The third gap of the optical superlattice 1.5 cos 2x + cos 4x − 1.5 cos 6x

An atom on the infinite line has H = −d²/dx² + V with V = 1.5 cos 2x + cos 4x − 1.5 cos 6x, of period π, in recoil units. Bound the gap between bands 3 and 4.

Bounds are rounded outwards (lower ones down, upper ones up). Percentages, and bounds on the gap for this V, come from the printed numbers.

V is even, so by Floquet theory gap n lies between the levels aₙ and bₙ that grow out of cos nx and sin nx. Here they are a₃ and b₃, of antiperiod π. Subdividing the period proves V ≥ v = −2.76, against −4 from the amplitudes alone.

a₃ is the second level among cos x, cos 3x, cos 5x, …, where
V cos x = 0.75 cos x + 1.25 cos 3x − 0.25 cos 5x − 0.75 cos 7x
V cos 3x = 1.25 cos x − 0.75 cos 3x + 0.75 cos 5x + 0.5 cos 7x − 0.75 cos 9x
V cos 5x = −0.25 cos x + 0.75 cos 3x + 0.75 cos 7x + 0.5 cos 9x − 0.75 cos 11x
Twice the mean of f(H − E)g, for f and g up to cos 5x, is the matrix

  [1.75 − E, 1.25, −0.25]
  [1.25, 8.25 − E, 0.75]
  [−0.25, 0.75, 25 − E]

At E = 8.454 its pivots in Gaussian elimination (exact in sign) are −6.70, 0.0291 and −0.464. As two are negative, min–max gives a₃ < 8.454. On the omitted waves H − E ≥ q² + v − E, where q ≥ 7 is the wave number. So the Schur complement is at least the matrix minus Σ uuᵀ/(q² + v − E), with u each wave's column of couplings. For the lower bound take E = 8.442:

omitted | u | denominator
cos 7x | (−0.75, 0.5, 0.75) | 49 − 2.76 − 8.442 = 37.798
cos 9x | (0, −0.75, 0.5) | 81 − 2.76 − 8.442 = 69.798
cos 11x | (0, 0, −0.75) | 121 − 2.76 − 8.442 = 109.798

The entries that change are
(1, 1): −6.692 − 0.5625/37.798 ≈ −6.706882
(1, 2): 1.25 + 0.375/37.798 ≈ 1.259921
(1, 3): −0.25 + 0.5625/37.798 ≈ −0.235118
(2, 2): −0.192 − 0.25/37.798 − 0.5625/69.798 ≈ −0.206673
(2, 3): 0.75 − 0.375/37.798 + 0.375/69.798 ≈ 0.745451
(3, 3): 16.558 − 0.5625/37.798 − 0.25/69.798 − 0.5625/109.798 ≈ 16.534413

The pivots become −6.71, 0.0300 and 0.155. As only one is negative, a₃ ≥ 8.442.

b₃ is the second level among sin x, sin 3x, sin 5x, …, where
V sin x = −0.75 sin x + 0.25 sin 3x + 1.25 sin 5x − 0.75 sin 7x
V sin 3x = 0.25 sin x + 0.75 sin 3x + 0.75 sin 5x + 0.5 sin 7x − 0.75 sin 9x
V sin 5x = 1.25 sin x + 0.75 sin 3x + 0.75 sin 7x + 0.5 sin 9x − 0.75 sin 11x
Up to sin 5x the matrix is

  [0.25 − E, 0.25, 1.25]
  [0.25, 9.75 − E, 0.75]
  [1.25, 0.75, 25 − E]

At E = 9.717 its pivots are −9.47, 0.0396 and −0.0336. As two are negative, b₃ < 9.717. For the lower bound take E = 9.702:

omitted | u | denominator
sin 7x | (−0.75, 0.5, 0.75) | 49 − 2.76 − 9.702 = 36.538
sin 9x | (0, −0.75, 0.5) | 81 − 2.76 − 9.702 = 68.538
sin 11x | (0, 0, −0.75) | 121 − 2.76 − 9.702 = 108.538

The entries that change are
(1, 1): −9.452 − 0.5625/36.538 ≈ −9.46739
(1, 2): 0.25 + 0.375/36.538 ≈ 0.26026
(1, 3): 1.25 + 0.5625/36.538 ≈ 1.26539
(2, 2): 0.048 − 0.25/36.538 − 0.5625/68.538 ≈ 0.03295
(2, 3): 0.75 − 0.375/36.538 + 0.375/68.538 ≈ 0.74521
(3, 3): 15.298 − 0.5625/36.538 − 0.25/68.538 − 0.5625/108.538 ≈ 15.27377

The pivots become −9.47, 0.0401 and 0.273. As only one is negative, b₃ ≥ 9.702.

So 1.248 ≤ b₃ − a₃ ≤ 1.275. With other numbers of waves in each sector:

waves | a₃ | b₃ | uncertainty/gap | time
2 | [8.436, 8.483] | [9.693, 9.757] | 8.8% | 2 ms
3 | [8.442, 8.454] | [9.702, 9.717] | 2.1% | 3 ms
4 | [8.4423, 8.4507] | [9.7028, 9.7119] | 1.4% | 2 ms
5 | [8.442637, 8.442651] | [9.703236, 9.703254] | 0.0025% | 2 ms
6 | [8.4426382, 8.4426394] | [9.7032370, 9.7032386] | 0.00022% | 2 ms

The gap therefore lies in [1.2605976, 1.2606004].

Perturbatively, a₃ − b₃ is about twice the amplitude for scattering from wave number −3 to 3. Keeping only forward steps:
−3 → −1 → 1 → 3: 0.75×0.75×0.75/(8×8) ≈ 0.00659
−3 → −1 → 3: 0.75×0.5/8 ≈ 0.0469
−3 → 1 → 3: 0.5×0.75/8 ≈ 0.0469
−3 → 3: −0.75
Twice their sum is about −1.30, which is 1.03 times the true value.

Changing one amplitude:

amplitude of cos 6x | a₃ − b₃
1.5 | [1.65, 1.66]
0 | [0.196, 0.197]
−0.75 | [−0.533, −0.532]
−1.5 | [−1.27, −1.26]
−3 | [−2.72, −2.71]
−4.5 | [−4.16, −4.15]

The change of sign proves that gap 3 closes for some amplitude between −0.75 and 0.